Replacing an exponential by a rational function for a Gaussian well in three dimensions

(a) A particle in three dimensions has H = −∇² + V with V = r²/4 − 40e^(−r²) (ħ²/2m = 1). E₀ is its lowest energy with angular momentum ℓ = 1. Enclose E₀ using only rational arithmetic for the lower bound.
(b) As in (a), with V = r² − 40e^(−r²).

Bounds are rounded outwards (lower ones down, upper ones up). Gaps and percentages come from the rounded numbers as printed.

(a) Writing ψ = rYf(r), with Y a spherical harmonic, makes f a radial function in 5 dimensions, with ∇²f = f″ + 4f′/r and weight r⁴.

For real W(r), integrating ‖f′ + Wf‖² by parts gives H = A†A + U, with A = d/dr + W and U = V + div W − W², where div W = W′ + 4W/r (it is enough to treat f that vanish near r = 0). As A†A ≥ 0, E₀ ≥ inf U, and a number lies under U if the difference can be written with no negative term. Cutting the series of e^(r²) makes the well deeper, so V may be replaced by a rational function under it.

With V ≥ r²/4 − 40/(1 + r²) and W = 10r/(r² + 2),
  div W − W² = −10(7r² − 10)/(r² + 2)²
  (r² + 1)(r² + 2)²(U + 83/5) = r⁸/4 + 357r⁶/20 − 25r⁴ + 19r²/5 + 32/5 = (r² − 1)²(r⁴/4 + 83r²/5 + 32/5) + 7r⁶/4 + 31r⁴/20 ≥ 0
so E₀ ≥ −83/5 = −16.6.

With V ≥ r²/4 − 40/(1 + r² + r⁴/2) and W = 11r/(r² + 2),
  div W − W² = −22(4r² − 5)/(r² + 2)²
  (r² + 2)²(r⁴ + 2r² + 2)(U + 14) = r¹⁰/4 + 31r⁸/2 − r⁶/2 + 54r⁴ − 50r² + 12 = (625/12)(r² − 12/25)² + (3/92)r⁴(r² − 23/3)² + r¹⁰/4 + 1423r⁸/92 ≥ 0
so E₀ ≥ −14.

With V ≥ r²/4 − 40/(1 + r² + r⁴/2 + r⁶/6) and W = 23r/(2(r² + 2)),
  div W − W² = −23(17r² − 20)/(4(r² + 2)²)
  (r² + 2)²(r⁶ + 3r⁴ + 6r² + 6)(U + 109/8) = r¹²/4 + 123r¹⁰/8 + 25r⁸/8 + 132r⁶ + 411r⁴/4 − 393r²/2 + 57 = (r² − 1/2)²(r⁸/4 + 125r⁶/8 + 3r⁴ + 126r² + 228) + 251r⁸/16 + 163r⁶/32 ≥ 0
so E₀ ≥ −109/8 > −13.63.

Upper bound. With the true V, f = e^(−ar²/2) has ⟨H⟩ = 5a/2 + 5/(8a) − 40(a/(a + 1))^(5/2), least near a = 4.47. For a = 9/2, E₀ ≤ 45/4 + 5/36 − 40(9/11)^(5/2) < −12.83.

So −13.63 ≤ E₀ ≤ −12.83, a gap of 7.3% of the kinetic energy (11.0). Numerically (uncertified) E₀ ≈ −12.941. On the same scale the lower bounds −16.60, −14.00 and −13.63 miss it by 33%, 9.6% and 6.3%, and the upper by 1.0%.

(b) With V ≥ r² − 40/(1 + r²) and W = 10r/(r² + 2),
  div W − W² = −10(7r² − 10)/(r² + 2)²
  (r² + 1)(r² + 2)²(U + 16) = r⁸ + 21r⁶ − 22r⁴ + 2r² + 4 = (r² − 2/3)²(r⁴ + 67r²/3 + 22/3) + 50r²/27 + 20/27 ≥ 0
so E₀ ≥ −16.

With V ≥ r² − 40/(1 + r² + r⁴/2) and W = 11r/(r² + 2),
  div W − W² = −22(4r² − 5)/(r² + 2)²
  (r² + 2)²(r⁴ + 2r² + 2)(U + 55/4) = r¹⁰ + 79r⁸/4 + 17r⁶/2 + 125r⁴/2 − 48r² + 10 = (288/5)(r² − 5/12)² + r¹⁰ + 79r⁸/4 + 17r⁶/2 + 49r⁴/10 ≥ 0
so E₀ ≥ −55/4 = −13.75.

With V ≥ r² − 40/(1 + r² + r⁴/2 + r⁶/6) and W = 12r/(r² + 2),
  div W − W² = −12(9r² − 10)/(r² + 2)²
  (r² + 2)²(r⁶ + 3r⁴ + 6r² + 6)(U + 40/3) = r¹² + 61r¹⁰/3 + 22r⁸/3 + 394r⁶/3 + 80r⁴ − 224r² + 80 = r²(r² − 1/2)²(r⁶ + 64r⁴/3 + 341r²/12 + 1853/12) + (3637/16)(r² − 7/12)² + 83r²/32 + 6107/2304 ≥ 0
so E₀ ≥ −40/3 > −13.34.

Upper bound. With the true V, f = e^(−ar²/2) has ⟨H⟩ = 5a/2 + 5/(2a) − 40(a/(a + 1))^(5/2), least near a = 4.59. For a = 9/2, E₀ ≤ 45/4 + 5/9 − 40(9/11)^(5/2) < −12.41.

So −13.34 ≤ E₀ ≤ −12.41, a gap of 8.2% of the kinetic energy (11.3). Numerically (uncertified) E₀ ≈ −12.516. On the same scale the lower bounds −16.00, −13.75 and −13.34 miss it by 31%, 11% and 7.3%, and the upper by 0.94%.